Does a stack of four dielectric layers reflect at every angle up to 90°?

An infinite stack of period 1 has thicknesses d = 0.2, 0.2, 0.1 and 0.5 and permittivities ε = 10, 4, 2.5 and 2. Let ν be the period over the vacuum wavelength, and λ = (2πν)². Light that has angle θ in vacuum obeys −(p u′)′ = λ w u, with p = 1 and w = ε − sin²θ for TE waves, or p = 1/ε and w = 1 − sin²θ/ε for TM waves. The first gap runs from ν₁ to ν₂. Is any frequency in it for both polarizations and all θ ≤ 90°?

Bounds are rounded outwards (lower ones down, upper ones up). Percentages come from the printed numbers.

As θ grows w falls, so by min–max every edge rises, and only ν₂ at 0° and ν₁ at 90° matter. At 0° the two polarizations have the same bands, so start there with TE. The edges are the two lowest antiperiodic eigenvalues λⱼ = 1/xⱼ, and by Hadamard's theorem the period's transfer matrix has (2 + tr T)/4 = Π(1 − λxⱼ). A layer with r = d/p, m = wd and φ² = λrm multiplies (u, pu′) by [[cos φ, r sin φ/φ], [−λm sin φ/φ, cos φ]]. The running product T is a power series with exact rational coefficients, shown here cut short and rounded:

through layer | r | m | T₁₁ | T₁₂ | T₂₁ | T₂₂
1 | 0.2 | 2 | 1 − 0.2λ + 0.0066667λ² | 0.2 − 0.013333λ | −2λ + 0.13333λ² | 1 − 0.2λ + 0.0066667λ²
2 | 0.2 | 0.8 | 1 − 0.68λ + 0.061067λ² | 0.4 − 0.074667λ | −2.8λ + 0.47467λ² | 1 − 0.44λ + 0.038667λ²
3 | 0.1 | 0.25 | 1 − 0.9725λ + 0.11823λ² | 0.5 − 0.12408λ | −3.05λ + 0.68071λ² | 1 − 0.5525λ + 0.063276λ²
4 | 0.5 | 1 | 1 − 2.7475λ + 0.83921λ² | 1 − 0.567λ | −4.05λ + 2.4990λ² | 1 − 1.3025λ + 0.37757λ²

The full, unrounded product has
(2 + tr T)/4 ≈ 1 − 1.0125 λ + 0.3041932 λ² − 0.03643556 λ³ + 0.002340099 λ⁴ − 9.357100×10⁻⁵ λ⁵ + …

The xⱼ are the Green's operator's eigenvalues, all positive, and Newton's identities give its traces sₙ = Σ xⱼⁿ:
s₁ = Σr Σm/4 = 1×4.05/4 = 1.0125
s₂ ≈ 1.0125 s₁ − 0.3041932 × 2 ≈ 0.4167699
s₃ ≈ 1.0125 s₂ − 0.3041932 s₁ + 0.03643556 × 3 ≈ 0.2232906
s₄ ≈ 1.0125 s₃ − 0.3041932 s₂ + 0.03643556 s₁ − 0.002340099 × 4 ≈ 0.1268338
s₅ ≈ 1.0125 s₄ − 0.3041932 s₃ + 0.03643556 s₂ − 0.002340099 s₁ + 9.357100×10⁻⁵ × 5 ≈ 0.07377949

Since x₁ ≤ s₁, ν₁ ≥ 0.158 (Lyapunov, Krein). The ratio sₙ/sₙ₋₁ bounds x₁ from below, being a weighted mean of the xⱼ. Likewise the roots of (s₃ − xs₂)(s₅ − xs₄) = (s₄ − xs₃)² are Ritz values, and bound x₁ and x₂ from below. From these s₂ to s₅, x² − 0.808935x + 0.129073 ≈ 0, so x₁ ≥ 0.59026 and x₂ ≥ 0.218. Each leaves less of s₅ for the other: x₁⁵ + x₂⁵ ≤ s₅, with x₂ ≤ x₁, gives x₁ ≤ 0.59294 and x₂ ≤ 0.293. The exact traces confirm all four. Without rounding, in terms of ν = 1/(2π√x), and ending at other traces, against a true gap of about 0.111933 (uncertified, from the roots of 2 + tr T):

last trace | ν₁ | ν₂ | share of the gap proved
1 | ≥ 0.158 | ≥ 0.223 | none
2 | [0.198, 0.249] | ≥ 0.235 | none
3 | [0.204, 0.218] | ≥ 0.248 | 26.8%
4 | [0.2060, 0.2099] | [0.264, 0.505] | 48.3%
5 | [0.20669, 0.20716] | [0.294, 0.341] | 77.6%
6 | [0.206811, 0.206847] | [0.3128, 0.3220] | 94.7%
7 | [0.2068215, 0.2068240] | [0.3177, 0.3193] | 99.1%
8 | [0.2068222, 0.2068225] | [0.31857, 0.31884] | 99.8%
9 | [0.2068222, 0.2068224] | [0.318726, 0.318770] | 99.97%

For TM at 90°:

through layer | r | m | T₁₁ | T₁₂ | T₂₁ | T₂₂
1 | 2 | 0.18 | 1 − 0.18λ + 0.0054λ² | 2 − 0.12λ | −0.18λ + 0.0108λ² | 1 − 0.18λ + 0.0054λ²
2 | 0.8 | 0.15 | 1 − 0.384λ + 0.02832λ² | 2.8 − 0.4λ | −0.33λ + 0.0516λ² | 1 − 0.54λ + 0.0408λ²
3 | 0.25 | 0.06 | 1 − 0.474λ + 0.044316λ² | 3.05 − 0.556625λ | −0.39λ + 0.077265λ² | 1 − 0.7155λ + 0.069279λ²
4 | 1 | 0.25 | 1 − 0.989λ + 0.19968λ² | 4.05 − 1.6950λ | −0.64λ + 0.25493λ² | 1 − 1.603λ + 0.33225λ²

The full, unrounded product has
(2 + tr T)/4 ≈ 1 − 0.648 λ + 0.1329832 λ² − 0.01090336 λ³ + 0.0004791018 λ⁴ − 1.310133×10⁻⁵ λ⁵ + …

s₁ = Σr Σm/4 = 4.05×0.64/4 = 0.648
s₂ ≈ 0.648 s₁ − 0.1329832 × 2 ≈ 0.1539376
s₃ ≈ 0.648 s₂ − 0.1329832 s₁ + 0.01090336 × 3 ≈ 0.04628853
s₄ ≈ 0.648 s₃ − 0.1329832 s₂ + 0.01090336 s₁ − 0.0004791018 × 4 ≈ 0.01467282
s₅ ≈ 0.648 s₄ − 0.1329832 s₃ + 0.01090336 s₂ − 0.0004791018 s₁ + 1.310133×10⁻⁵ × 5 ≈ 0.004785876

From these s₂ to s₅, x² − 0.495758x + 0.0537562 ≈ 0, so x₁ ≥ 0.33555 and x₂ ≥ 0.160. Then x₁ ≤ 0.34204 and x₂ ≤ 0.222. The exact traces confirm all four. Without rounding, in terms of ν = 1/(2π√x), and ending at other traces, against a true gap of about 0.09071:

last trace | ν₁ | ν₂ | share of the gap proved
1 | ≥ 0.197 | ≥ 0.279 | none
2 | [0.254, 0.327] | ≥ 0.302 | none
3 | [0.265, 0.291] | ≥ 0.307 | 17.6%
4 | [0.269, 0.281] | [0.316, 0.665] | 38.6%
5 | [0.2721, 0.2748] | [0.338, 0.398] | 69.7%
6 | [0.27293, 0.27321] | [0.357, 0.369] | 92.4%
7 | [0.273029, 0.273052] | [0.3627, 0.3644] | 98.8%
8 | [0.2730370, 0.2730389] | [0.36360, 0.36385] | 99.8%
9 | [0.2730376, 0.2730379] | [0.363730, 0.363766] | 99.98%

So ν₁ at 90° lies in [0.2730376, 0.2730379] for TM, and nine traces likewise put it in [0.2264, 0.2265] for TE, against [0.318726, 0.318770] for ν₂ at 0°. Hence 0.2730379 < ν < 0.318726 is in the gap throughout, which is 41% of the gap proved at 0°.